Three electrons on a sphere

Three electrons move on a continuous sphere of radius R = 8 bohr. In units of R and ħ²/mR², and with angular momenta l, H = Σ½lᵢ² + ΣV over three pairs, with V = 8/r along the chord r. E is the lowest level of symmetry ⁴F°.

Bounds are rounded outwards (lower ones down, upper ones up). Gaps come from the printed numbers.

Shells l = 0, 1, 2, 3, … have energies 0, 1, 3, 6, … This symmetry first occurs in the configuration spd, and has 1, 1, 1, 1, 1, 2, 1, … multiplets at kinetic energies 4, 7, 8, 9, 11, 12, 13, … So r ≤ 2 gives E ≥ 4 + 3 × 4 = 16.

In Legendre polynomials 1/r = ΣPₖ and r = 4/3 − (4/5)P₁ − (4/21)P₂ − (4/45)P₃ − … By exchange symmetry and angular momentum J, that state and the first of some other symmetries have these numbers of pairs.
pair | J | ⟨1/r⟩ = ⟨P₀⟩ + ⟨P₁⟩ + … | ⟨r⟩ | ⁴F° | ⁴D° | ⁴P° | ²D°
sp, antisymmetric | 1 | 1 − 1/3 = 2/3 | 8/5 | 1 | 1 | 1 | 0
sd, antisymmetric | 2 | 1 + 0 − 1/5 = 4/5 | 48/35 | 1 | 1 | 1 | 0
p², antisymmetric | 1 | 1 + 0 − 1/5 = 4/5 | 48/35 | 0 | 0 | 0 | 3/2
p², symmetric | 2 | 1 + 0 + 1/25 = 26/25 | 232/175 | 0 | 0 | 0 | 3/2
pd, antisymmetric | 1 | 1 − 1/15 + 1/5 − 9/35 = 92/105 | 48/35 | 0 | 0 | 1 | 0
pd, antisymmetric | 2 | 1 + 1/5 − 1/5 − 3/35 = 32/35 | 128/105 | 0 | 1 | 0 | 0
pd, antisymmetric | 3 | 1 − 2/5 + 2/35 − 3/245 = 158/245 | 1208/735 | 1 | 0 | 0 | 0
For ⁴F°, first order is 4 + 8 × (0.6667 + 0.8000 + 0.6449), so E ≤ 20.893. Bazley's V ≥ Π(ΠV⁻¹Π)⁻¹Π, with Π projecting on this configuration, puts 1/⟨r⟩ for ⟨1/r⟩, giving 4 + 8 × (0.6250 + 0.7292 + 0.6084) ≈ 19.701, but the untouched levels start at 7, so only that much is proved.

Projecting V + c on all products under a kinetic cut leaves the others above cut − 3c. For example 1/(V + 8.3) ≈ 0.0672 − 0.0212P₁ − 0.0114P₂ − 0.00702P₃ − … Against Rayleigh–Ritz there, relative to the Coulomb shift 15.9:
cut | multiplets | c | lower | upper | gap | time
8 | 2 | 0 | 8.000 | 20.741 | 80% | 6 ms
12 | 5 | 0 | 12.000 | 20.100 | 51% | 20 ms
19 | 14 | 0 | 19.000 | 19.951 | 6.0% | 40 ms
28 | 32 | 2.6 | 19.9457 | 19.9479 | 0.014% | 70 ms
45 | 71 | 8.3 | 19.94647 | 19.94713 | 0.0042% | 0.31 s
At the last cut c = 0 would give 19.94624. Altogether 19.94647 ≤ E ≤ 19.94713. In the trial state's main configurations, the projected (and trial) state has weight 0.884 (0.884) in spd, 0.068 (0.068) in p²f, 0.023 (0.023) in pd², 0.008 (0.008) in d²f and 0.008 (0.008) in spg, and its pairs average P₁ ≈ −0.347 (−0.347), P₂ ≈ −0.061 (−0.061) and P₃ ≈ 0.054 (0.054).

The same method encloses those other symmetries' lowest levels.
symmetry | first in | first order | lowest level | against E
⁴D° | spd | 4 + 8 × (0.6667 + 0.8000 + 0.9143) ≈ 23.048 | [21.3643, 21.3661] | 1.41717 to 1.41963 above
⁴P° | spd | 4 + 8 × (0.6667 + 0.8000 + 0.8762) ≈ 22.743 | [21.3145, 21.3176] | 1.36737 to 1.37113 above
²D° | p³ | 3 + 8 × (1.2000 + 1.5600) ≈ 25.080 | [19.40537, 19.40634] | 0.54013 to 0.54176 below